2 particles with the Gaussian core exp(−4r²) in a periodic 2D cell

2 identical classical particles lie in a periodic cell of area 2, which is a 1 : √3 rectangle. They and their images interact by v(r) = exp(−4r²). Enclose e₀, the least value of the energy per particle e.

Bounds, including the one on the difference from the infinite crystal, are rounded outwards (lower ones down, upper ones up). Gaps come from the printed bounds.

The edges are 1.075, 1.861, and the wave exp(2πik·x) with indices (n₁ n₂) has k² = q/3.464, where q = 3n₁² + n₂². Take Ewald's split v = s + w with s = v and w = 0, as this Gaussian is narrow, and let a hat denote the Fourier transform. Then e = b + ½ Σ s(r) + ½ Σ m ŵ(k). The first sum is over a particle's partners and images, averaged over particles, and the second over k ≠ 0, with m = |Σ exp(2πik·x)|²/4. The constant is b = [ŵ(0) − w(0)]/2 = 0. Both sums are nonnegative, and a particle's own images give 0.00987, so e₀ ≥ 0.0098.

A Bravais lattice fits if its reciprocal basis has integer indices with determinant ±2. The best found are:
basis | q | first three r (partners) | ½ Σ s | e, at most
(1 1) (0 2) | 4, 4 | 1.075 (6), 1.861 (6), 2.149 (6) | 0.029596724004 | 0.029596725
(1 0) (0 2) | 3, 4 | 0.931 (2), 1.075 (2), 1.422 (4) | 0.0418 | 0.0418
(0 1) (2 0) | 1, 12 | 0.537 (2), 1.075 (2), 1.612 (2) | 0.32505 | 0.326
None of 303 numerical descents beats the first.

Following Delsarte and Yudin, move a function g(x) = Σ g_k cos(2πk·x)/2 from the first sum to the second. Both stay nonnegative if g lies below s summed over images and g_k ≥ −ŵ(k), and the bound rises by [g₀ − g(0)]/2. Linear programs find g, and Taylor bounds on boxes prove the inequality. Gaps are relative to the 0.0296 between b and the upper bound. The relaxed (dual) optimum can give an unused wave an impossible m ≤ −0.002, and the first with k² < 5.5 is named.
q up to | waves | lower bound | gap | violated | seconds
1 | 2 | 0.029596717 | 2.7×10⁻⁵% | – | 0.04 (second of two passes)
So 0.029596717 ≤ e₀ ≤ 0.029596725. The smallest gaps also reflect the solver's tolerance, which tightens from row to row.

The waves of the best certificate, with m averaged over those related by symmetry (uncertified; 0 means zero within the solvers' tolerance):
indices | number | q | k | g_k | m, relaxed | m, trial
(0 1) | 2 | 1 | 0.537 | 0.0255 | 0 | 0

The infinite triangular crystal has e = 0.029596724004. The trial matches that, and nothing in this cell is more than 7.1×10⁻⁹ lower.